When does a star of 30 + 10 + 2 relativistic bosons with masses 1, 2 and 3 collapse?

In the 3D continuum, H = Σ √(pᵢ² + mᵢ²) − GΣ mᵢmⱼ/rᵢⱼ, with ħ = c = 1. The bosons are 30 of mass 1 (A), 10 of mass 2 (B) and 2 of mass 3 (C). Bound G*, the coupling beyond which H has no lower bound.

Final and intermediate bounds are rounded outwards (lower ones down, upper ones up), with each t rounded up. Gaps come from the printed bounds.

1. Sharing out the pairs. By Kato's inequality, √(p² + m²) ≥ |p| ≥ 2/(πr) about any point. Split each pair's attraction between its two ends, and call a particle's total its load. Then H ≥ 0 if G times every load is at most 2/π. In units of G, the strengths total 435 for AA, 180 for BB, 9 for CC, 600 for AB, 180 for AC and 120 for BC.
Split evenly, each A carries (435 + 0.5·600 + 0.5·180)/30 = 27.5, B carries (180 + 0.5·600 + 0.5·120)/10 = 54 and C carries (9 + 0.5·180 + 0.5·120)/2 = 79.5. So G* ≥ 2/(π·79.5) ≥ 0.00800.
If A takes 0.79 of AB, A takes all of AC and B takes 0.47 of BC, each A carries (435 + 0.79·600 + 180)/30 = 36.3, B carries (180 + 0.21·600 + 0.47·120)/10 = 36.24 and C carries (9 + 0.53·120)/2 = 36.3. So G* ≥ 2/(π·36.3) ≥ 0.01753.

2. A collapsing state. √(p² + m²) ≤ |p| + m, and e^(−ar) has ⟨|p|⟩ = 8a/(3π). Clouds from e^(−ar) and e^(−br) have ⟨1/r₁₂⟩ = ab(a² + 3ab + b²)/(a + b)³, which is 5a/8 at a = b. Put A in e^(−2λr), B in e^(−4λr) and C in e^(−5λr). The kinetic energy is at most the rest mass plus 880λ/(3π). The attraction is Gλ times 435·5·2/8 + 180·5·4/8 + 9·5·5/8 + 600·2·4·(2² + 3·2·4 + 4²)/6³ + 180·2·5·(2² + 3·2·5 + 5²)/7³ + 120·4·5·(4² + 3·4·5 + 5²)/9³ ≥ 2641.7. If that wins, ⟨H⟩ → −∞ as λ grows, so G* ≤ 880/(3π·2641.7) ≤ 0.03535.

Result: 0.01753 ≤ G* ≤ 0.03535. Relative to the upper bound, 0.03535, the gaps are 77.4% (even split) and 50.4% (tuned split).

Below collapse, use √(p² + m²) ≥ t|p| + m√(1 − t²) with t ≥ πG·load/2, so that t|p| cancels each load. From above, ⟨√(p² + m²)⟩ ≤ √(⟨p²⟩ + m²). At G = 0.01, t = 0.571, 0.570, 0.571 puts the lowest energy above 30·√(1 − 0.571²) + 20·√(1 − 0.570²) + 6·√(1 − 0.571²) ≥ 45.98. Step 2's state at λ = 0.13 puts it below 30·√(0.26² + 1²) + 10·√(0.52² + 2²) + 2·√(0.65² + 3²) − 0.01·0.13·2641.7 ≤ 54.37, against the rest mass 56.

Second case. The bosons are 30 of mass 1 (A), 10 of mass 2 (B) and 2 of mass 10 (C).

1. Sharing out the pairs. In units of G, the strengths total 435 for AA, 180 for BB, 100 for CC, 600 for AB, 600 for AC and 400 for BC.
Split evenly, each A carries (435 + 0.5·600 + 0.5·600)/30 = 34.5, B carries (180 + 0.5·600 + 0.5·400)/10 = 68 and C carries (100 + 0.5·600 + 0.5·400)/2 = 300. So G* ≥ 2/(π·300) ≥ 0.00212.
If A takes all of AB, A takes all of AC and B takes 0.97 of BC, each A carries (435 + 600 + 600)/30 = 54.5, B carries (180 + 0.97·400)/10 = 56.8 and C carries (100 + 0.03·400)/2 = 56. So G* ≥ 2/(π·56.8) ≥ 0.01120.

2. A collapsing state. Put A in e^(−λr), B in e^(−3λr) and C in e^(−9λr). The kinetic energy is at most the rest mass plus 624λ/(3π). The attraction is Gλ times 435·5·1/8 + 180·5·3/8 + 100·5·9/8 + 600·3·(1² + 3·3 + 3²)/4³ + 600·9·(1² + 3·9 + 9²)/10³ + 400·3·9·(3² + 3·3·9 + 9²)/12³ = 3363.6. If that wins, ⟨H⟩ → −∞ as λ grows, so G* ≤ 624/(3π·3363.6) ≤ 0.01969.

Result: 0.01120 ≤ G* ≤ 0.01969. Relative to the upper bound, 0.01969, the gaps are 89.2% (even split) and 43.1% (tuned split).

At G = 0.008, t = 0.685, 0.714, 0.704 puts the lowest energy above 30·√(1 − 0.685²) + 20·√(1 − 0.714²) + 20·√(1 − 0.704²) ≥ 50.06. Step 2's state at λ = 0.32 puts it below 30·√(0.32² + 1²) + 10·√(0.96² + 2²) + 2·√(2.88² + 10²) − 0.008·0.32·3363.6 ≤ 65.89, against the rest mass 70.

Third case. The bosons are 30 of mass 2 (A), 10 of mass 3 (B) and 2 of mass 6 (C).

1. Sharing out the pairs. In units of G, the strengths total 1740 for AA, 405 for BB, 36 for CC, 1800 for AB, 720 for AC and 360 for BC.
Split evenly, each A carries (1740 + 0.5·1800 + 0.5·720)/30 = 100, B carries (405 + 0.5·1800 + 0.5·360)/10 = 148.5 and C carries (36 + 0.5·720 + 0.5·360)/2 = 288. So G* ≥ 2/(π·288) ≥ 0.002210.
If A takes 0.64 of AB, A takes all of AC and B takes 0.43 of BC, each A carries (1740 + 0.64·1800 + 720)/30 = 120.4, B carries (405 + 0.36·1800 + 0.43·360)/10 ≤ 120.8 and C carries (36 + 0.57·360)/2 = 120.6. So G* ≥ 2/(π·120.8) ≥ 0.005270.

2. A collapsing state. Put A in e^(−2λr), B in e^(−3λr) and C in e^(−4λr). The kinetic energy is at most the rest mass plus 784λ/(3π). The attraction is Gλ times 1740·5·2/8 + 405·5·3/8 + 36·5·4/8 + 1800·2·3·(2² + 3·2·3 + 3²)/5³ + 720·2·4·(2² + 3·2·4 + 4²)/6³ + 360·3·4·(3² + 3·3·4 + 4²)/7³ ≥ 7644.3. If that wins, ⟨H⟩ → −∞ as λ grows, so G* ≤ 784/(3π·7644.3) ≤ 0.010882.

Result: 0.005270 ≤ G* ≤ 0.010882. Relative to the upper bound, 0.010882, the gaps are 79.7% (even split) and 51.6% (tuned split).

At G = 0.003, t = 0.568, 0.570, 0.569 puts the lowest energy above 60·√(1 − 0.568²) + 30·√(1 − 0.570²) + 12·√(1 − 0.569²) ≥ 83.89. Step 2's state at λ = 0.25 puts it below 30·√(0.5² + 2²) + 10·√(0.75² + 3²) + 2·√(1² + 6²) − 0.003·0.25·7644.3 ≤ 99.21, against the rest mass 102.